Raising a lower bound a few operators at a time: one C–O π bond and three lone pairs of 2-azetidinone

2-azetidinone (C₃H₅NO, SMILES O=C1CCN1, with its heavy atoms numbered from the left). Its heavy atoms lie in the xy plane. Bond lengths in Å: O–C2 1.20. We keep 8 electrons in 5 localized RHF/6-31G orbitals, and freeze the other 30. Filled in the mean field: 1 = sp(O), 2 = πz(O–C2), 3 = p(O), 4 = pz(N). Empty: 5 = πz*(O–C2).

Let a_p and b_p remove an up and a down electron from orbital p, and E_pq = a_p†a_q + b_p†b_q. Then H = Σ h_pq E_pq + ½ Σ (pq|rs) (E_pq E_rs − δ_qr E_ps) is defined by these rounded integrals, with h_pq = h_qp and (pq|rs) = (qp|rs) = (rs|pq). Any others are set to zero. That can drop small repulsion integrals, apart from their mean field, which we add to h. With that and the rounding, this H is only a model of the active space. Energies are in millihartree.
h11 = −4545, h22 = −3939, h33 = −4144, h44 = −2491, h55 = −2974, h13 = −12, h24 = 38, h25 = −616, h45 = 241
(11|11) = 875, (11|22) = 613, (11|33) = 699, (11|44) = 213, (11|55) = 441, (22|22) = 607, (22|33) = 594, (22|44) = 262, (22|55) = 492, (33|33) = 726, (33|44) = 240, (33|55) = 451, (44|44) = 595, (44|55) = 369, (55|55) = 533
(12|12) = 76, (13|13) = 102, (14|14) = 2, (15|15) = 41, (23|23) = 28, (24|24) = 10, (25|25) = 137, (35|35) = 11, (45|45) = 65
(11|24) = −36, (11|25) = 193, (11|45) = −62, (22|24) = −13, (22|25) = 109, (22|45) = −70, (33|24) = −24, (33|25) = 145, (33|45) = −60, (44|13) = 6, (44|25) = −57, (44|45) = 97, (55|24) = 16, (55|25) = −22, (55|45) = −52
(12|14) = −12, (12|15) = 53, (13|45) = 2, (14|15) = −10, (23|34) = −3, (23|35) = 15, (24|25) = −33, (24|45) = −11, (34|35) = −2

E₀ is the lowest energy of this finite-basis H for 8 electrons with total spin 0. ⟨H⟩ is linear in the moments γ_pq = ⟨E_pq⟩ and Γ(pq|rs) = ⟨E_pq E_rs⟩ − δ_qr γ_ps, the spin-free one- and two-electron reduced density matrices (RDMs). As H is real, we can take the state to be real, with γ_pq = γ_qp and Γ(pq|rs) = Γ(rs|pq) = Γ(qp|sr). Minimizing ⟨H⟩ over all values of the moments that meet a chosen set of necessary conditions is a semidefinite program, and gives a lower bound (the variational 2-RDM method, or bootstrap).

Our operators are the excitations E_pq, the triplet excitations M_pq = √6 b_p†a_q, the singlet pairs S_pq = b_q a_p + b_p a_q, the triplet pairs T_pq = √6 a_q a_p, the hole pairs S† and T†, and c_p = √2 a_p and c†. The square roots only clear fractions. Averaging a state over all directions of its spin leaves γ and Γ unchanged, so we always do so, for trial states too. Then γ and Γ determine the averages of our operators' products. Normal ordering gives
⟨E_pq†E_rs⟩ = δ_pr γ_qs + Γ(qp|rs)
⟨M_pq†M_rs⟩ = 3δ_pr γ_qs − Γ(qp|rs) − 2Γ(qs|rp)
⟨S_pq†S_rs⟩ = Γ(pr|qs) + Γ(ps|qr)
⟨T_pq†T_rs⟩ = Γ(pr|qs) − Γ(ps|qr)
For holes, add 2δ_pq w_rs + 2δ_rs w_pq − δ_ps w_rq − δ_rq w_ps to each Γ(pq|rs), where w = δ − γ.

The N-representability conditions that we impose are:
- Sum rules, two for the number of electrons and one for the total spin: R = Σ γ_pp − 8, R_pq = Σ_r Γ(pq|rr) − 7γ_pq and V_pq = Σ_r Γ(pr|rq) + 2γ_pq are zero.
- Box bounds: 0 ≤ γ_pp ≤ 2, 0 ≤ Γ(pp|qq) ≤ 4, and any other γ is within ±1 and Γ within ±2.
- ⟨A†A⟩ ≥ 0 for each single operator A above.
- The square O†O has ⟨O†O⟩ ≥ 0 for every real combination O of the operators in a chosen basis, so that their moment matrix ⟨A†B⟩ is positive semidefinite. It has a block for each type of operator, and the constant 1 counts as type E. Complete blocks give the P (S, T), Q (S†, T†) and G (E, M) conditions. With only two holes, Q alone would already be exact.

This H is small enough to diagonalize, so we do that first. To make a trial state, we take the main kets of the exact lowest state, and optimize and round their amplitudes. This trial state, which we don't normalize, gives an upper bound. In its kets, pq creates the singlet pair a_p†b_q† + a_q†b_p†, and pp creates a_p†b_p†.
ψ = 100|11 22 33 44⟩ − 14|11 33 44 55⟩ − 5|11 22 33 55⟩ − 3|11 25 33 44⟩ − 2|22 33 44 55⟩ − |11 24 33 55⟩
Its energy is U ≈ −17409.645, and its correlation energy, counted from its first ket, is 23. The orbitals hold 2.00, 1.96, 2.00, 1.99 and 0.05 electrons. By the gap we mean U minus the lower bound, and by a gain or loss a rise or fall of the lower bound. We also solve with complete blocks beforehand, and use that bound and E₀ to judge our progress and decide when to stop.

We start with these operators in the basis:
Complete blocks: T
The bound is then −22217.

At each step we look for single operators or small groups that would rule out the current minimizer, and shortlist them, mainly by cheap estimates that use ψ. We try each candidate by solving again, and keep the one that raises the bound most per operator. Those that we show or work through are picked afterwards: the winner, and a sample that favours large gains and violations. Choices are made before rounding, and ties or very near ties are broken arbitrarily. Gains, losses and computed bounds follow from the rounded gaps, so a very small gain or loss shows as zero. Moments, matrix entries, weights and other diagnostics are each rounded from unrounded values, so they can disagree in the last digits, or show as zero when small. Numbers are computed in floating point unless they are called proved. Proved bounds are rounded outwards, and the windows between them come from the printed numbers, as do percentages. By the minimizer we mean the optimal moments, taken near their analytic centre if they aren't unique.

The dual solution is a certificate: it writes ⟨H⟩ as the bound plus nonnegative terms, such as weighted squares. A term's slack is its value in ψ, so the slacks add up to the gap and show where the bound, or ψ, falls short. In a tight certificate, an operator's square can therefore have a large weight only if the operator nearly annihilates ψ. A certificate's split into squares isn't unique, so squares that we quote in different places can come from different splits.

Step 1. The gap is 4807. We try 22 candidates, and show 13.
Terms with most slack, taking at most one from each block: 318(2 + Γ(44|45)) has 636; 299(2 − Γ(25|44)) has 629; 262(2 − Γ(25|55)) has 522.
(a) The minimizer has Γ(24|54) = 2 (0.00 in ψ; coefficient −22 in ⟨H⟩, counting every term with this moment) and Γ(24|44) = −2 (0.00 in ψ; coefficient 0 in ⟨H⟩). For A = M24, B = M44 and C = M45,
⟨A†A⟩ = 3γ44 − 2Γ(22|44) − Γ(24|42) = 0
⟨A†B⟩ = −3Γ(24|44) = 6, ⟨B†B⟩ = 3γ44 − 3Γ(44|44) = 0.12
⟨A†C⟩ = −3Γ(24|54) = −6, ⟨B†C⟩ = 3γ45 − 3Γ(44|45) = 6.76, ⟨C†C⟩ = 3γ55 − 2Γ(44|55) − Γ(45|54) = 0.12
So O = A − B + C has ⟨O†O⟩ = −37, against 0.2 in ψ.
Adding M24, M44 and M45 would constrain Γ(44|45), Γ(24|44) and Γ(24|54), whose box-bound terms have slack 636 + 47 + 44 = 727. They gain 760.
(b) The minimizer has Γ(24|44) = −2 (0.00 in ψ; coefficient 0 in ⟨H⟩) and Γ(44|45) = −2 (0.00 in ψ; coefficient 194 in ⟨H⟩). For A = M42, B = M44 and C = M45,
⟨A†A⟩ = 3γ22 − 2Γ(22|44) − Γ(24|42) = 0
⟨A†B⟩ = 3γ24 − 3Γ(24|44) = 6.86, ⟨B†B⟩ = 3γ44 − 3Γ(44|44) = 0.12
⟨A†C⟩ = 3γ25 − Γ(24|45) − 2Γ(25|44) = −6, ⟨B†C⟩ = 3γ45 − 3Γ(44|45) = 6.76, ⟨C†C⟩ = 3γ55 − 2Γ(44|55) − Γ(45|54) = 0.12
So O = A − B + C has ⟨O†O⟩ = −39, against less than 0.1 in ψ.
Adding M42, M44 and M45 would constrain Γ(44|45), Γ(25|44), Γ(24|45) and Γ(24|44), whose box-bound terms have slack 636 + 629 + 107 + 47 = 1419. They gain 1204.
Gains from other candidates: E25 and E55 → 493; M12 and M15 → 548; M25 and M55 → 520; M41, M43 and M51 → 77; M42 and M45 → 565; M44 and M45 → 672; S24 and S45 → 307; S25 and S55 → 511; S12† and S15† → 488; S24† and S45† → 460; S44† and S45† → 672.
We keep M42, M44 and M45. Since M45 puts an electron into the nearly full pz(N), it nearly annihilates ψ, and its square averages to only 0.015 there. The new certificate has M45 in the square of M45 + 0.55 M42 − 0.45 M44, with weight 117.

Step 2. The gap is 3603. We try 23 candidates, and show 13.
Slack in each block or other part of the certificate, leaving out any that rounds to zero: box bounds 3376, single operators 17, M 3, T 207.
Terms with most slack: 315(2 − Γ(25|55)) has 626; 147(2 + Γ(11|25)) has 278.
(a) The minimizer has Γ(13|45) = −2 (0.00 in ψ; coefficient 4 in ⟨H⟩) and Γ(11|55) = 2.99 (0.09 in ψ). For A = M15 and B = M34,
⟨A†A⟩ = 3γ55 − 2Γ(11|55) − Γ(15|51) = 0
⟨A†B⟩ = −2Γ(13|45) − Γ(15|43) = 6.00, ⟨B†B⟩ = 3γ44 − 2Γ(33|44) − Γ(34|43) = 0
So O = A − B has ⟨O†O⟩ = −12, against less than 0.1 in ψ.
Adding M15 and M34 would constrain Γ(13|45), whose box-bound term has slack 8. They gain 7, though neither helps alone.
(b) The minimizer has Γ(25|54) = −2 (0.00 in ψ; coefficient 0 in ⟨H⟩), Γ(55|55) = 1.49 (0.04 in ψ), Γ(24|55) = −2 (0.01 in ψ; coefficient 32 in ⟨H⟩), γ22 = 2, γ55 = 1.49, Γ(22|44) = 2.51 and Γ(24|42) = −1.25. For O = M55 − 0.8 M42,
⟨O†O⟩ = [3γ55 − 3Γ(55|55)] + 0.64[3γ22 − 2Γ(22|44) − Γ(24|42)] + 1.6[Γ(24|55) + 2Γ(25|54)] = 0.00 + 1.43 − 9.60 = −8.17, against 0.01 in ψ.
Adding M55 would constrain Γ(24|55), Γ(45|55) and Γ(25|54), whose box-bound terms have slack 99 + 40 + 18 = 157. It gains 190.
(c) The minimizer has Γ(25|55) = 2 (0.01 in ψ; coefficient −44 in ⟨H⟩) and Γ(45|55) = −2 (0.00 in ψ; coefficient −104 in ⟨H⟩). For A = M25, B = M45, C = M11 and D = M55,
⟨A†A⟩ = 3γ55 − 2Γ(22|55) − Γ(25|52) = 0
⟨A†B⟩ = −2Γ(24|55) − Γ(25|54) = 6, ⟨B†B⟩ = 3γ55 − 2Γ(44|55) − Γ(45|54) = 2.24
⟨A†C⟩ = −Γ(11|25) − 2Γ(12|51) = 6, ⟨B†C⟩ = −Γ(11|45) − 2Γ(14|51) = −6, ⟨C†C⟩ = 3γ11 − 3Γ(11|11) = 0
⟨A†D⟩ = −3Γ(25|55) = −6, ⟨B†D⟩ = −3Γ(45|55) = 6, ⟨C†D⟩ = −Γ(11|55) − 2Γ(15|51) = 0, ⟨D†D⟩ = 3γ55 − 3Γ(55|55) = 0
So O = A − 0.9B − 0.8C + 0.8D has ⟨O†O⟩ = −45, against 0.1 in ψ.
Adding M11, M25 and M55 would constrain Γ(25|55), Γ(11|25), Γ(12|51), Γ(24|25) and 8 more, whose box-bound terms have slack 626 + 278 + 154 + 132 + 388 = 1578. They gain 1222, and separately they gain 84, 260 and 190.
Gains from other candidates: E24, E25 and E52 → 529; E25 and E55 → 364; M11 → 84; M25 → 260; M52 → 126; M54 → 120; S25 and S55 → 249; S11† and S33† → 204; S12† and S15† → 425; S25† and S55† → 571.
We keep M11, M25 and M55. Since M25 puts an electron into the nearly full πz(O–C2), it nearly annihilates ψ, and its square averages to only 0.12 there. The new certificate has M25 in the square of M25 + 0.4 M55 − 0.14 M11 + 0.08 M42 + …, with weight 133, and its cross terms with M25 supply 77 of the coefficient 106 of Γ(12|51) in ⟨H⟩.

In tables, O combines the new operators, and perhaps some already in the basis, so that its square has a negative average at the minimizer.

Step 3. The gap is 2381. We try 22 candidates, and show 7.
Terms with most slack: the square of T45 + 0.88 T24 + 0.08 T25 with weight 48 has 240; 137(2 + Γ(25|25)) has 237.
The off-diagonal moments that lower the minimizer's energy most, relative to ψ, are Γ(11|25) = −2 (−0.10 in ψ; coefficient 386 in ⟨H⟩), Γ(25|33) = −2 (−0.10 in ψ; coefficient 290 in ⟨H⟩) and Γ(22|45) = 2 (0.00 in ψ; coefficient −140 in ⟨H⟩).
The minimizer has Γ(22|55) = 3.45 (0.01 in ψ), Γ(23|35) = −1.83 (0.05 in ψ; coefficient 30 in ⟨H⟩), Γ(25|33) = −2 (−0.10 in ψ; coefficient 290 in ⟨H⟩), γ33 = 1.15, γ55 = 1.75, Γ(25|52) = −1.73 and Γ(33|33) = 0.30. For O = M25 − 0.8 M33,
⟨O†O⟩ = [3γ55 − 2Γ(22|55) − Γ(25|52)] + 0.64[3γ33 − 3Γ(33|33)] + 1.6[2Γ(23|35) + Γ(25|33)] = 0.08 + 1.63 − 9.06 = −7.35, against 0.12 in ψ.
Adding M33 would constrain Γ(25|33) and Γ(24|33), whose box-bound terms have slack 90 + 56 = 146. It gains 364.
Other candidates:
add | O | ⟨O†O⟩ | in ψ | gain
E15, E21 | E15 + E21 | −4.0 | 0.04 | 212
M14, M21 | M14 + M21 | −12 | 0.1 | 48
M22 | M22 + M25 | −12 | 0.2 | 364
M24 | M24 + M25 | −11 | 0.2 | 354
M52 | M25 − 0.9 M52 | −10 | 3.4 | 387
T12†, T15† | T12† + T15† | −5.8 | 0 | 306
We keep M52, which moves an electron from πz(O–C2) to πz*(O–C2) and flips its spin. The new certificate has M52 in the square of M25 − 0.61 M44 − 0.6 M42 − 0.48 M52 + …, with weight 48, and its cross terms with M52 supply all of the coefficient 137 of Γ(25|25) in ⟨H⟩.

Step 4. The gap is 1994. We try 22 candidates, and show 10.
The minimizer has Γ(12|14) = 2 (0.00 in ψ; coefficient −24 in ⟨H⟩), γ11 = 2, γ44 = 1.23, Γ(11|22) = 3.86, Γ(11|44) = 2.45, Γ(12|21) = −1.93 and Γ(14|41) = −1.23. For O = M14 + M21,
⟨O†O⟩ = [3γ44 − 2Γ(11|44) − Γ(14|41)] + [3γ11 − 2Γ(11|22) − Γ(12|21)] − 6Γ(12|14) = 0.02 + 0.21 − 12.00 = −11.77, against 0.1 in ψ.
Adding M14 and M21 would constrain Γ(12|14), whose box-bound term has slack 48. They gain 48, though neither helps alone.
Other candidates:
add | O | ⟨O†O⟩ | in ψ | gain
E12, E51 | E12 + 0.9 E51 | −3.2 | 1.6 | 208
E15, E21 | E15 + E21 | −3.9 | 0.04 | 211
M22 | M22 + M25 | −12 | 0.2 | 245
M24 | M24 − 0.8 M42 | −8.2 | 0.20 | 198
M31 | M31 + 0.8 M11 − 0.7 M45 | −14 | <0.1 | 9
M33 | M25 − 0.9 M33 | −8.7 | 0.12 | 245
S11†, S22† | S11† + S22† | −8.0 | 0.10 | 152
S11†, S25† | S11† + S25† | −8.0 | <0.01 | 212
S23†, S35† | S23† + S35† | −7.7 | 0 | 190
We keep M22, which flips the spin in πz(O–C2). The sum M22 + M55 is √6 times the spin-lowering operator of πz(O–C2) and πz*(O–C2) together, whose spins largely cancel: its square averages to 0.00059 in ψ, against 0.0059 for M22 alone. The new certificate has M22 in the square of M25 − 0.49 M44 + 0.46 M22 + 0.37 M45 + 0.33 M55 + …, with weight 60, and its cross terms with M22 supply −42 of the coefficient −66 of Γ(24|52) in ⟨H⟩.

Step 5. The gap is 1749. We try 22 candidates, and show 10.
Slack by part: box bounds 1346, single operators 8, M 70, T 325.
Terms with most slack: 106(2 + Γ(12|15)) has 212; the square of T45 + 0.75 T24 + 0.12 T25 with weight 57 has 210.
(a) The minimizer has Γ(24|24) = −2 (0.01 in ψ; coefficient 10 in ⟨H⟩), γ22 = 1.73, γ44 = 1.26, Γ(22|44) = 2.25 and Γ(24|42) = −0.73. For O = M24 − 0.9 M42,
⟨O†O⟩ = [3γ44 − 2Γ(22|44) − Γ(24|42)] + 0.81[3γ22 − 2Γ(22|44) − Γ(24|42)] + 5.4Γ(24|24) = 0.01 + 1.15 − 10.80 = −9.64, against 0.2 in ψ.
Adding M24 would constrain Γ(11|24), Γ(24|54) and Γ(24|24), whose box-bound terms have slack 88 + 44 + 20 = 152. It gains 244.
(b) The minimizer has Γ(14|43) = −2 (0.00 in ψ; coefficient 0 in ⟨H⟩), Γ(13|44) = −2 (0.00 in ψ; coefficient 12 in ⟨H⟩), γ33 = 1.67, Γ(11|33) = 3.33, Γ(13|31) = −1.67 and Γ(44|44) = 0.52. For O = M13 − 0.8 M44,
⟨O†O⟩ = [3γ33 − 2Γ(11|33) − Γ(13|31)] + 0.64[3γ44 − 3Γ(44|44)] + 1.6[Γ(13|44) + 2Γ(14|43)] = 0.02 + 1.42 − 9.60 = −8.16, against less than 0.01 in ψ.
Adding M13 would constrain Γ(13|44), Γ(14|43) and Γ(13|54), whose box-bound terms have slack 15 + 9 + 8 = 32. It gains 22.
Gains from other candidates: E12 and E21 → 151; E13 and E31 → 201; E15 and E21 → 207; M31 → 13; M54 → 193; S11† and S22† → 152; S11† and S25† → 212; T24† and T45† → 355.
We keep M24, which moves an electron from pz(N) to πz(O–C2) and flips its spin.

Step 6. The gap is 1505. We try 22 candidates, and show 9.
Off the diagonal, the energy is lowered most by Γ(11|25) = −2 (−0.10 in ψ; coefficient 386 in ⟨H⟩), Γ(12|15) = −2 (0.00 in ψ; coefficient 106 in ⟨H⟩) and Γ(13|13) = −2 (0.00 in ψ; coefficient 102 in ⟨H⟩).
add | O | ⟨O†O⟩ | in ψ | gain
M13 | M13 − 0.9 M45 | −10 | <0.1 | 16
M14, M15, M41 | M41 − 0.9 M14 + 0.9 M15 | −23 | <0.1 | 50
M54 | M45 − 0.9 M54 | −8.0 | 4.2 | 108
S11, S25, S33 | S25 + 0.8 S11 + 0.8 S33 | −12 | 5.1 | 218
S11†, S22†, S33† | S11† + S22† + S33† | −24 | 0.1 | 411
S11†, S25† | S11† + S25† | −8.0 | <0.01 | 212
S11†, S25†, S33† | S11† + S25† + S33† | −24 | <0.1 | 476
T12†, T15† | T12† + T15† | −5.3 | 0 | 97
T24†, T45† | T24† + T45† | −5.1 | 0 | 313
We keep S11†, S25† and S33†.

Step 7. The gap is 1029. We try 22 candidates, and show 9.
Slack by part: box bounds 706, single operators 1, M 106, T 216.
(a) The minimizer has Γ(12|12) = −2 (0.01 in ψ; coefficient 76 in ⟨H⟩), γ11 = 2, γ22 = 1.48, Γ(11|11) = 2 and Γ(22|22) = 1.20. For O = S11† + 0.9 S22†,
⟨O†O⟩ = [4 − 4γ11 + 2Γ(11|11)] + 0.81[4 − 4γ22 + 2Γ(22|22)] + 3.6Γ(12|12) = 0.00 + 0.39 − 7.20 = −6.81, against 0.08 in ψ.
Adding S22† would constrain Γ(12|12) and Γ(23|23), whose box-bound terms have slack 152 + 56 = 208. It gains 227.
(b) The minimizer has Γ(15|43) = −2 (0.00 in ψ; coefficient 0 in ⟨H⟩), Γ(13|45) = −2 (0.00 in ψ; coefficient 4 in ⟨H⟩), Γ(44|55) = 1.45 (0.08 in ψ), γ55 = 1.22, Γ(11|33) = 3.74, Γ(13|31) = −1.87 and Γ(45|54) = −0.49. For O = M31 − 0.9 M45,
⟨O†O⟩ = [3γ11 − 2Γ(11|33) − Γ(13|31)] + 0.81[3γ55 − 2Γ(44|55) − Γ(45|54)] + 1.8[Γ(13|45) + 2Γ(15|43)] = 0.39 + 1.01 − 10.80 = −9.40, against 0.01 in ψ.
Adding M31 would constrain Γ(13|44), Γ(13|45) and Γ(14|43), whose box-bound terms have slack 19 + 7 + 5 = 31. It gains 7. The new minimizer satisfies this square mainly by moving Γ(15|43) from −2 to 0.66.
(c) The minimizer has Γ(12|12) = −2 (0.01 in ψ; coefficient 76 in ⟨H⟩) and Γ(14|15) = 2 (0.00 in ψ; coefficient −20 in ⟨H⟩). For A = S11†, B = S22†, C = S45† and D = S55†,
⟨A†A⟩ = 4 − 4γ11 + 2Γ(11|11) = 0
⟨A†B⟩ = 2Γ(12|12) = −4, ⟨B†B⟩ = 4 − 4γ22 + 2Γ(22|22) = 0.45
⟨A†C⟩ = 2Γ(14|15) = 4, ⟨B†C⟩ = 2Γ(24|25) = 0.75, ⟨C†C⟩ = 2 − γ44 − γ55 + Γ(44|55) + Γ(45|54) = 0.32
⟨A†D⟩ = 2Γ(15|15) = −4, ⟨B†D⟩ = 2Γ(25|25) = −1.18, ⟨C†D⟩ = −2γ45 + 2Γ(45|55) = 0.20, ⟨D†D⟩ = 4 − 4γ55 + 2Γ(55|55) = 1.25
So O = A + 0.7B − 0.6C + 0.6D has ⟨O†O⟩ = −16, against 0.9 in ψ.
Adding S22†, S45† and S55† would constrain Γ(12|12), Γ(15|15), Γ(23|23), Γ(14|15) and 2 more, whose box-bound terms have slack 152 + 80 + 56 + 40 + 30 = 358. They gain 443, and separately they gain 227, 102 and 119.
Gains from other candidates: E15 and E51 → 80; M13 → 16; M54 → 108; S22† and S55† → 347; S45† → 102; T12† and T15† → 97.
We keep S22†, which puts a singlet pair into πz(O–C2). The new certificate has S22† in the square of S25† − 0.46 S11† − 0.36 S22† − 0.17 S33†, with weight 115, and its cross terms with S22† supply all of the coefficient 76 of Γ(12|12) in ⟨H⟩.

Step 8. The gap is 802. We try 22 candidates, and show 7.
Terms with most slack: the square of T45 + 0.87 T24 + 0.14 T25 with weight 30 has 146; 65(2 + Γ(45|45)) has 124; the square of M24 + 0.83 M52 + 0.41 M44 − 0.39 M25 + … with weight 34 has 116.
(a) The minimizer has Γ(45|45) = −2 (−0.10 in ψ; coefficient 65 in ⟨H⟩), Γ(44|55) = 1.63 (0.08 in ψ), γ44 = 1.39, γ55 = 1.36 and Γ(45|54) = −0.62. For O = M45 − M54,
⟨O†O⟩ = [3γ55 − 2Γ(44|55) − Γ(45|54)] + [3γ44 − 2Γ(44|55) − Γ(45|54)] + 6Γ(45|45) = 1.44 + 1.53 − 12.00 = −9.03, against 5.3 in ψ.
Adding M54 would constrain Γ(45|45), whose box-bound term has slack 124. It gains 103.
(b) The minimizer has Γ(15|43) = −2 (0.00 in ψ; coefficient 0 in ⟨H⟩), Γ(13|45) = −2 (0.00 in ψ; coefficient 4 in ⟨H⟩), γ11 = 2.00, Γ(11|33) = 3.46 and Γ(13|31) = −1.73. For O = M31 − 0.9 M45,
⟨O†O⟩ = [3γ11 − 2Γ(11|33) − Γ(13|31)] + 0.81[3γ55 − 2Γ(44|55) − Γ(45|54)] + 1.8[Γ(13|45) + 2Γ(15|43)] = 0.81 + 1.17 − 10.80 = −8.82, against 0.01 in ψ.
Adding M31 would constrain Γ(13|44), Γ(13|45) and Γ(14|43), whose box-bound terms have slack 19 + 7 + 5 = 31. It gains 7. The new minimizer satisfies this square mainly by moving Γ(15|43) from −2 to 0.47.
Gains from other candidates: E12 and E15 → 104; M13 → 16; S24† → 103; S24†, S44† and S55† → 383; S44† and S55† → 296.
We keep S44† and S55†.

Step 9. The gap is 506. We try 24 candidates, and show 9.
Slack by part: box bounds 254, M 31, S† 12, T 209.
Terms with most slack: the square of T45 + 0.8 T24 + 0.15 T25 with weight 39 has 164; 49(2 + Γ(11|25)) has 93; 24(2 − Γ(12|14)) has 48.
add | O | ⟨O†O⟩ | in ψ | gain
M13 | M13 − 0.9 M44 | −9.3 | <0.01 | 15
M14, M51 | M14 + 0.9 M51 | −9.5 | 4.8 | 40
M31 | M31 + 0.8 M11 − 0.7 M44 | −13 | <0.1 | 6
M41, M43 | M43 − 0.9 M41 | −13 | <0.1 | 21
M41, M43, M51 | M43 − 0.7 M41 − 0.5 M51 | −15 | 1.5 | 26
S24† | S24† − S33† | −8.0 | <0.01 | 87
S45† | S33† − S45† | −8.0 | 0 | 136
T12†, T15† | T12† + T15† | −6.0 | 0 | 111
T24†, T45† | T24† + T45† | −5.6 | 0 | 262
We keep S45†, which puts a singlet pair into pz(N) and πz*(O–C2).

Step 10. The gap is 370. We try 22 candidates, and show 7.
Terms with most slack: the square of T45 + 0.53 T24 + 0.17 T25 with weight 51 has 98; 50(2 + Γ(11|25)) has 96.
add | O | ⟨O†O⟩ | in ψ | gain
E12, E41 | E12 − 0.9 E41 | −3.1 | 0.01 | 47
M13 | M13 − 0.9 M44 | −10 | <0.1 | 16
M23, M34 | M23 + M34 | −12 | 0.1 | 12
M31 | M31 − M44 | −10 | <0.1 | 8
M54 | M24 + 0.5 M54 | −0.47 | 1.7 | 20
S24† | S24† − S33† | −8.0 | <0.01 | 75
T24†, T45† | T24† + T45† | −4.1 | 0 | 188
We keep T24† and T45†. The new certificate has T24† in the square of T24† + 0.13 T45†, with weight 866.

Step 11. The gap is 181.5. We try 22 candidates, and show 7.
Terms with most slack: 24(2 − Γ(12|14)) has 48; the square of T15 + 0.31 T12 + 0.28 T35 + 0.1 T23 + … with weight 33 has 24.
add | O | ⟨O†O⟩ | in ψ | gain
E12, E41 | E12 − E41 | −4.0 | 0.01 | 47.8
M12, M41 | M12 + M41 | −12 | <0.1 | 47.8
M13 | M13 − M44 | −12 | <0.1 | 16.8
M14, M35 | M14 − M35 | −12 | <0.1 | 7.6
S13† | S13† − S33† | −3.0 | 0 | 1.4
S24† | S24† − S33† | −8.0 | <0.01 | 60.5
T12†, T14† | T12† − T14† | −5.8 | 0 | 23.6
We keep S24†, which puts a singlet pair into πz(O–C2) and pz(N).

Step 12. The gap is 121.0. We try 22 candidates, and show 9.
Terms with most slack: the square of T15 + 0.3 T12 + 0.22 T35 + 0.08 T23 + … with weight 36 has 24; 10(2 − Γ(11|24)) has 19; 9.4(2 + Γ(13|44)) has 19.
(a) The minimizer has Γ(23|35) = −0.44 (0.05 in ψ; coefficient 30 in ⟨H⟩), γ22 = 1.91, γ25 = −0.04, γ55 = 0.14, Γ(23|32) = −1.90 and Γ(35|53) = −0.12. For O = E32 + E35,
⟨O†O⟩ = [γ22 + Γ(23|32)] + [γ55 + Γ(35|53)] + 2[γ25 + Γ(23|35)] = 0.01 + 0.02 − 0.96 = −0.93, against 0 in ψ.
Adding E32 and E35 gains 37.9.
(b) The minimizer has Γ(14|43) = −2 (0.00 in ψ; coefficient 0 in ⟨H⟩), Γ(13|44) = −2 (0.00 in ψ; coefficient 12 in ⟨H⟩), γ33 = 1.99, γ44 = 1.96, Γ(11|33) = 3.98, Γ(13|31) = −1.99 and Γ(44|44) = 1.94. For O = M13 − M44,
⟨O†O⟩ = [3γ33 − 2Γ(11|33) − Γ(13|31)] + [3γ44 − 3Γ(44|44)] + 2[Γ(13|44) + 2Γ(14|43)] = 0.00 + 0.06 − 12.00 = −11.94, against less than 0.1 in ψ.
Adding M13 would constrain Γ(13|44), Γ(13|54), Γ(14|43), Γ(12|23) and 2 more, whose box-bound terms have slack 19 + 7 + 5 + 5 + 6 = 42. It gains 17.0.
(c) The minimizer has Γ(13|44) = −2 (0.00 in ψ; coefficient 12 in ⟨H⟩) and Γ(14|43) = −2 (0.00 in ψ; coefficient 0 in ⟨H⟩). For A = S14† and B = S34†,
⟨A†A⟩ = 2 − γ11 − γ44 + Γ(11|44) + Γ(14|41) = 0
⟨A†B⟩ = −γ13 + Γ(13|44) + Γ(14|43) = −4.41, ⟨B†B⟩ = 2 − γ33 − γ44 + Γ(33|44) + Γ(34|43) = 0.00
So O = A + B has ⟨O†O⟩ = −8.8, against 0 in ψ.
Adding S14† and S34† would constrain Γ(13|44) and Γ(14|43), whose box-bound terms have slack 19 + 5 = 24. They gain 10.5, though neither helps alone.
Gains from other candidates: E12 and E15 → 37.9; M31 → 16.4; S13† → 1.5; S15† and S34† → 7.5; T12† and T14† → 25.2; T25† → 1.5.
We keep E32 and E35.

Step 13. The gap is 83.1. We try 22 candidates, and show 7.
Terms with most slack: 15(2 − Γ(11|24)) has 30; 9.3(2 + Γ(13|44)) has 19.
(a) The minimizer has Γ(13|54) = −2 (0.00 in ψ; coefficient 4 in ⟨H⟩) and Γ(14|53) = −2 (0.00 in ψ; coefficient 0 in ⟨H⟩). For A = S15† and B = S34†,
⟨A†A⟩ = 2 − γ11 − γ55 + Γ(11|55) + Γ(15|51) = 0.00
⟨A†B⟩ = Γ(13|54) + Γ(14|53) = −4, ⟨B†B⟩ = 2 − γ33 − γ44 + Γ(33|44) + Γ(34|43) = 0
So O = A + B has ⟨O†O⟩ = −8.0, against 0 in ψ.
Adding S15† and S34† would constrain Γ(13|54) and Γ(14|53), whose box-bound terms have slack 7 + 1 = 8. They gain 7.4, though neither helps alone.
(b) The minimizer has Γ(23|34) = 0.99 (0.00 in ψ; coefficient −6 in ⟨H⟩), γ22 = 1.96, γ24 = 0.00, γ44 = 1.99, Γ(23|32) = −1.96 and Γ(34|43) = −1.99. For O = E32 − E34,
⟨O†O⟩ = [γ22 + Γ(23|32)] + [γ44 + Γ(34|43)] − 2[γ24 + Γ(23|34)] = 0.00 + 0.00 − 1.98 = −1.98, against 0 in ψ.
Adding E34 gains 32.0.
Gains from other candidates: E11, E24 and E33 → 29.8; M13 → 18.5; M31 → 16.5; S14† and S34† → 11.1; T12† and T14† → 29.8.
We keep E34, which moves an electron from pz(N) to p(O).

Step 14. The gap is 51.1. We try 22 candidates, and show 8.
Terms with most slack: 9.3(2 + Γ(13|44)) has 19; 4.0(2 + Γ(13|45)) has 8; 4.0(2 + Γ(13|54)) has 8.
(a) The minimizer has Γ(14|43) = −2 (0.00 in ψ; coefficient 0 in ⟨H⟩), Γ(13|44) = −2 (0.00 in ψ; coefficient 12 in ⟨H⟩), γ11 = 2.00, γ44 = 1.99, Γ(11|33) = 4.00, Γ(13|31) = −2.00 and Γ(44|44) = 1.99. For O = M31 − M44,
⟨O†O⟩ = [3γ11 − 2Γ(11|33) − Γ(13|31)] + [3γ44 − 3Γ(44|44)] + 2[Γ(13|44) + 2Γ(14|43)] = 0.00 + 0.00 − 12.00 = −12.00, against less than 0.1 in ψ.
Adding M31 would constrain Γ(13|44), Γ(13|45), Γ(12|23), Γ(13|22) and Γ(14|43), whose box-bound terms have slack 19 + 8 + 5 + 5 + 5 = 42. It gains 16.7.
(b) The minimizer has Γ(13|45) = −2 (0.00 in ψ; coefficient 4 in ⟨H⟩) and Γ(15|43) = −2.00 (0.00 in ψ; coefficient 0 in ⟨H⟩). For A = S14† and B = S35†,
⟨A†A⟩ = 2 − γ11 − γ44 + Γ(11|44) + Γ(14|41) = 0
⟨A†B⟩ = Γ(13|45) + Γ(15|43) = −4.00, ⟨B†B⟩ = 2 − γ33 − γ55 + Γ(33|55) + Γ(35|53) = 0.00
So O = A + B has ⟨O†O⟩ = −8.0, against 0 in ψ.
Adding S14† and S35† would constrain Γ(13|45), whose box-bound term has slack 8. They gain 6.5, though neither helps alone.
(c) The minimizer has γ33 = 2.00. For O = M13 − M44,
⟨O†O⟩ = [3γ33 − 2Γ(11|33) − Γ(13|31)] + [3γ44 − 3Γ(44|44)] + 2[Γ(13|44) + 2Γ(14|43)] = 0.00 + 0.00 − 12.00 = −12.00, against less than 0.1 in ψ.
Adding M13 would constrain Γ(13|44), Γ(13|54), Γ(12|23), Γ(13|22) and Γ(14|43), whose box-bound terms have slack 19 + 8 + 5 + 5 + 5 = 42. It gains 16.7.
Gains from other candidates: E15 → 4.6; E22, E31 and E44 → 23.1; M13, M31 and M54 → 22.7; S14† and S34† → 10.8; T14† and T34† → 11.0.
We keep M31, which moves an electron from sp(O) to p(O) and flips its spin. The new certificate has M31 in the square of M31 − 0.39 M44 − 0.37 M22 − 0.37 M45, with weight 1.8, and its cross terms with M31 supply 1.3 of the coefficient 4 of Γ(13|45) in ⟨H⟩.

Step 15. The gap is 34.4. We try 22 candidates, and show 9.
Terms with most slack: 7.7(2 + Γ(13|44)) has 15; 4.0(2 − Γ(13|22)) has 8.
Off the diagonal, the energy is lowered most by Γ(13|44) = −2 (0.00 in ψ; coefficient 12 in ⟨H⟩), Γ(13|54) = −2 (0.00 in ψ; coefficient 4 in ⟨H⟩), Γ(11|25) = −0.108 (−0.101 in ψ; coefficient 386 in ⟨H⟩) and Γ(13|45) = −0.55 (0.00 in ψ; coefficient 4 in ⟨H⟩).
add | O | ⟨O†O⟩ | in ψ | gain
E12 | E12 + E32 | −2.0 | <0.01 | 8.0
E13, E22, E44 | E13 − 0.7 E22 + 0.7 E44 | −5.6 | 0.04 | 23.6
E14 | E14 + E35 | −2.4 | <0.01 | 19.8
M13 | M13 − M45 | −8.7 | 0.02 | 5.9
M14, M34 | M14 − M34 | −6.0 | <0.01 | 15.8
M14, M34, M35 | M14 − 0.9 M35 − 0.5 M34 | −12 | <0.1 | 22.5
M14, M35 | M14 − M35 | −10 | <0.1 | 6.9
S12†, S23† | S12† − S23† | −2.0 | 0 | 11.8
S14†, S34† | S14† + S34† | −2.0 | 0 | 23.8
We keep E14, which moves an electron from pz(N) to sp(O).

Step 16. The gap is 14.58. We try 22 candidates, and show 10.
Slack by part: box bounds 8.0, M 0.3, S† 0.2, T 6.1.
Terms with most slack: 4.0(2 − Γ(13|22)) has 8.0; the square of T15 − 0.3 T35 + 0.18 T34 − 0.05 T14 + … with weight 11 has 3.7.
(a) The minimizer has γ13 = 0.33 (0.00 in ψ; coefficient −24 in ⟨H⟩), γ11 = 2.00, γ33 = 2.00, Γ(11|11) = 2.00, Γ(11|13) = 0.00, Γ(11|33) = 3.99 and Γ(13|31) = −1.99. For O = S11† + S13†,
⟨O†O⟩ = [4 − 4γ11 + 2Γ(11|11)] + [2 − γ11 − γ33 + Γ(11|33) + Γ(13|31)] + 2[2Γ(11|13) − 2γ13] = 0.00 + 0.00 − 1.32 = −1.32, against less than 0.01 in ψ.
Adding S13† gains 7.97.
(b) The minimizer has Γ(13|22) = 2 (0.00 in ψ; coefficient 0 in ⟨H⟩). For A = S12† and B = S23†,
⟨A†A⟩ = 2 − γ11 − γ22 + Γ(11|22) + Γ(12|21) = 0
⟨A†B⟩ = −γ13 + Γ(12|23) + Γ(13|22) = 0.67, ⟨B†B⟩ = 2 − γ22 − γ33 + Γ(22|33) + Γ(23|32) = 0
So O = A − B has ⟨O†O⟩ = −1.3, against 0 in ψ.
Adding S12† and S23† would constrain Γ(13|22), whose box-bound term has slack 8.0. They gain 7.99, though neither helps alone.
(c) The minimizer has Γ(13|54) = −1.05 (0.00 in ψ; coefficient 4 in ⟨H⟩), γ55 = 0.06, Γ(14|53) = 0.00, Γ(44|55) = 0.11 and Γ(45|54) = −0.05. For O = M13 − M45,
⟨O†O⟩ = [3γ33 − 2Γ(11|33) − Γ(13|31)] + [3γ55 − 2Γ(44|55) − Γ(45|54)] + 2[Γ(13|54) + 2Γ(14|53)] = 0.01 + 0.01 − 2.10 = −2.08, against 0.02 in ψ.
Adding M13 would constrain Γ(13|22), whose box-bound term has slack 8.0. It gains 11.98.
Gains from other candidates: E12 → 8.15; E22 and E31 → 7.28; E22, E31 and E44 → 7.96; M12 and M32 → 7.99; M14 and M35 → 3.95; S15† and S34† → 3.96; T12† and T23† → 8.00.
We keep M13, which moves an electron from p(O) to sp(O) and flips its spin.

With 25 operators added, the bound is −17412.240 and the gap is 2.595. We stop here to keep the program small.

If a square averages to −v at the minimizer, forcing it up to zero should raise the bound by about kv²/2, where k is its stiffness. A new operator often gains more than that, since it allows other squares too. One extra solve gives the stiffness of every square: 1/k = gᵀ(∇²Φ)⁻¹g, where g is the gradient of that average with respect to the independent moments, and Φ = −μ Σ log det is the interior-point solver's barrier, summed over the blocks and scalar inequalities, at the central path's point with μ = gap/200. These estimates can be a poor guide, so we leave them out at steps where box bounds account for much of the gap, and out of a step's table, or its set of worked examples, if that has an estimate far above the gap.

To judge what completing one block would gain, we can add up kv²/2 over the negative eigenvectors that it would have at the last minimizer:
block | lowest eigenvalue | Σ kv²/2 | gain
E | −0.90 | 0.40 | 2.533
M | −1.4 | 0.24 | 2.539
S | 0.0008 | 0 | 0.000
S† | −0.45 | 0.14 | 2.538
T† | −1.4 | 0.20 | 2.536
Completing every block, which gives all of P, Q and G, would leave a gap of 0.056. Adding the T1 and T2 conditions as well, ⟨O†O + OO†⟩ ≥ 0 for every cubic O, would leave 0.056.

A cheaper search takes the candidate with the highest score per operator at each step, without trying the others. Let −v be the lowest eigenvalue that the candidate's block would have at the minimizer, and s the average in ψ of that eigenvector's square. To offset the factors √6, we divide the violations in blocks M, T and T† by 3 before comparing them. From the same start, each score picks up to 13 operators, and stops sooner if it finds no candidate that fits. These are its picks, and the gap after each:
By the violation v: S11†, S24†, S25† and S33† → 4101; S45† → 3559; S44† → 2675; S22† → 2061; S55† → 1002; S14†, S34† and S35† → 950; S15† → 943; S12† → 639.
By the relative violation v/(v + s): E32 and E34 → 4806; E35 → 4651; E14 → 4642; E15 → 4630; E12 → 4182; E43 → 4162; E41 → 4071; E23 → 3956; E21 → 3579; E51 → 3502; E53 → 3479.
By their product v²/(v + s): S11†, S24†, S25† and S33† → 4101; S45† → 3559; S44† → 2675; S22† → 2061; S55† → 1002; S14†, S34† and S35† → 950; S15† → 943; S12† → 639.
The search above left 802 after 13 operators.

For a proof in whole numbers, we take the conditions that we chose, and leave out operators or split blocks wherever that loses little. We then search for whole numbers near their sum-of-squares certificate for 20⟨H⟩, by lattice reduction and simulated annealing, having found nothing good enough for 10⟨H⟩. Each Gram matrix Z below is given by its lower triangle. It is positive semidefinite, since in Gaussian elimination every pivot is positive, and so Σ Z_AB ⟨A†B⟩ ≥ 0.

E32: 1438
E35: 1160 1144
E34: −300 80 627
E14: 0 −80 −240 263
Pivots: 1438, 208, 67, 29

M11: 4352
M22: 149 2508
M44: 635 1739 2473
M25: −1137 697 1557 2096
M55: 355 705 1128 983 768
M42: 131 117 598 846 629 735
M45: 40 614 156 −147 24 −99 237
M13: −80 −33 −133 0 −20 −5 −40 154
M24: 109 −73 270 385 264 314 −96 0 152
M31: 80 33 13 0 20 0 −13 68 5 53
M52: 177 −143 −240 −300 −141 −111 8 0 −48 0 44
Pivots: 4352, 2503, 1202, 349, 48, 53, 13, 13, 0.41, 12, 0.006

S11†: 8780
S44†: 10 4884
S33†: 612 0 3344
S25†: 530 −254 150 2638
S45†: −100 1864 −20 1399 2517
S24†: −120 1422 −30 962 127 2252
S22†: 380 521 140 901 867 56 1582
S55†: 205 325 55 23 176 12 235 55
Pivots: 8780, 4884, 3301, 2589, 932, 292, 883, 0.01

T35: 170
T14: 26 4
Pivots: 170, 0.02

T45†: 30650
T24†: 3048 28267
Pivots: 30650, 27964

Single squares, with |O|² = O†O: 5930|S13†|² + 28869|T34†|² + 28915|T14†|²
Sum rules: 56729 R + 4599 R11 + 7961 R22 − 960 R24 + 5800 R25 + 3919 R33 − 27988 R44 − 2400 R45 + 4931 R55 − 353 V11 + 2469 V22 + 480 V24 − 1720 V25 − 3347 V33 + 31589 V44 − 240 V45 + 2593 V55
Subtract the averages of all these from 20⟨H⟩. For example, these coefficients of 20⟨H⟩ split as follows:
γ25: −24640 = 2320 (E) + 2742 (M) − 3950 (S†) + 18288 (T†) − 44040 (sum rules)
Γ(11|25): 7720 = 1920 (M) + 5800 (sum rules)
Γ(12|21): 1520 = −596 (M) + 2116 (sum rules)
Γ(13|31): 2040 = −207 (M) + 5930 (single squares) − 3700 (sum rules) + 17 (remainder)
Γ(23|32): 560 = 1438 (E) − 878 (sum rules)
Γ(25|25): 2740 = 1800 (M) + 940 (S†)
The remainder is −347628 − 150γ11 − 31γ33 − 2γ45 − 2Γ(11|22) − 54Γ(11|33) + 17Γ(13|31) + 2Γ(13|45), which by the box bounds is at least −348254.
So E₀ ≥ −348254/20. The computed bound was −17412.240, so this shorter proof gives up 0.460.

With the trial state, we have proved −17412.70 ≤ E₀ ≤ −17409.64, a window of 3.06, or 13% of ψ's correlation energy. Our earlier diagonalization gave E₀ ≈ −17409.70, so the lower bound is off by 3.00 and the upper by 0.06.